Casimir inequalities for the spin-(½, 1, 1, ½) Heisenberg four-leg ladder

Each cell n ∈ ℤ has spins aₙ, bₙ, cₙ and dₙ of lengths ½, 1, 1 and ½ (ħ = 1), and

H = Σₙ [2 (aₙ·aₙ₊₁ + bₙ·bₙ₊₁ + cₙ·cₙ₊₁ + dₙ·dₙ₊₁) + 3 (aₙ·bₙ + bₙ·cₙ + cₙ·dₙ)].

Bound the ground-state energy per cell, e, in exact rationals by adding angular momenta.

Bounds and percentage ranges are rounded outwards (lower ends down, upper ends up). The gap and percentages come from the printed bounds.

Averaged over n, let x = ⟨aₙ·aₙ₊₁ + dₙ·dₙ₊₁⟩/2, y = ⟨bₙ·bₙ₊₁ + cₙ·cₙ₊₁⟩/2, z = ⟨aₙ·bₙ + cₙ·dₙ⟩/2 and u = ⟨bₙ·cₙ⟩, so that e = 4x + 4y + 6z + 3u. A block here is two groups of spins, with one coupling inside each and one between them. The pairs in a group of total length A add up to [A(A + 1) − Σs(s + 1)]/2, and groups of lengths A ≥ B have a scalar product in [−B(A + 1), AB]. A block's lowest level, averaged over its images under the lattice's symmetries, is a linear inequality on the means, and a linear program combines these.

Single bonds give x ≥ −3/4, y ≥ −2, z ≥ −1 and u ≥ −2, so e ≥ −3 − 8 − 6 − 6 = −23.

Blocks of three spins:
- a₁·(b₁ + a₂) ≥ −½×(3/2 + 1), so x + z ≥ −5/4 (the last optimum had −7/4).
- b₂·(b₁ + b₃) ≥ −1×(2 + 1), so y ≥ −3/2 (was −2).
- b₁·(c₁ + b₂) ≥ −1×(2 + 1), so y + u ≥ −3 (was −4).
Then e = 4(x + z) + y + 3(y + u) + 2z ≥ −5 − 3/2 − 9 − 2 = −35/2 = −17.5. An optimal point is x = −1/4, y = −3/2, z = −1, u = −3/2.

Blocks of four spins:
- a₂·(a₁ + b₂ + a₃) ≥ −½×(2 + 1), so 2x + z ≥ −3/2.
- b₂·(b₁ + a₂ + b₃) ≥ −1×(5/2 + 1), so 2y + z ≥ −7/2 (was −4).
- b₁·(a₁ + c₁ + b₂) ≥ −1×(5/2 + 1), so y + z + u ≥ −7/2 (was −4).
Then e = (x + z) + (3/2)(2x + z) + (1/2)(2y + z) + 3(y + z + u) ≥ −5/4 − 9/4 − 7/4 − 21/2 = −63/4 = −15.75. An optimal point is x = −1/4, y = −5/4, z = −1, u = −5/4.

Blocks of five spins:
- b₂·(b₁ + a₂ + c₂ + b₃) ≥ −1×(7/2 + 1), so 2y + z + u ≥ −9/2 (was −19/4).
Then e = 2(x + z) + (2x + z) + 2(y + z + u) + (2y + z + u) ≥ −5/2 − 3/2 − 7 − 9/2 = −31/2 = −15.5. An optimal point is x = −1/4, y = −1, z = −1, u = −3/2. Such blocks of six gain nothing in x, y, z and u alone.

All two-group blocks of up to six among nine consecutive spins (ordered a₁, b₁, c₁, d₁, a₂, …), with 16 unknowns, stay at −31/2.

From above, take products of blocks in which two groups at full length are coupled to their least total spin. The projection theorem gives the moments, and a bond between blocks has their product. Periods of 1 and 2 cells were searched.
- Single spins, repeated every two cells: point a₁, c₁, b₂, d₂ up and b₁, d₁, a₂, c₂ down. Then x = −1/4, y = −1, z = −1/2 and u = −1, so e ≤ −11.
- Pairs: nothing lower was found.
- Up to four spins: nothing lower was found.

Numerically, locally translation-invariant density matrices on 9 spins certify e ≥ −14.745 (2 s for the best cluster tried), and a matrix-product state of bond dimension 32 certifies e ≤ −13.700 (2 s). The gap between the rational bounds −31/2 and −11 is 4.50, about 33% of |e| ≈ 13.700. By the numerical bounds, the rational lower bound's own error is 16 to 40% of that gap.

The matrix-product state has x = −0.3103, y = −1.0542, z = −0.7271 and u = −1.2933 (uncertified). Its excess over −31/2, which includes its own error, is the sum of each inequality's slack times its multiplier:

inequality | slack | multiplier | product
x + z ≥ −5/4 | 0.2126 | 2 | 0.4252
2x + z ≥ −3/2 | 0.1523 | 1 | 0.1523
y + z + u ≥ −7/2 | 0.4254 | 2 | 0.8508
2y + z + u ≥ −9/2 | 0.3712 | 1 | 0.3712

These products, from the rounded means, add up to 1.7995.

With coupling J on the z and u bonds, e = 4x + 4y + 2Jz + Ju. Other blocks then matter too:
- a₂·(a₁ + a₃) ≥ −½×(1 + 1), so x ≥ −1/2.
- b₁·(a₁ + c₁) ≥ −1×(3/2 + 1), so z + u ≥ −5/2.

J | optimal x, y, z, u | e ≥
0 to 2 | −1/2, −3/2, −1/2, −1 | −8 − 2J
2 to 8 | −1/4, −1, −1, −3/2 | −5 − (7/2)J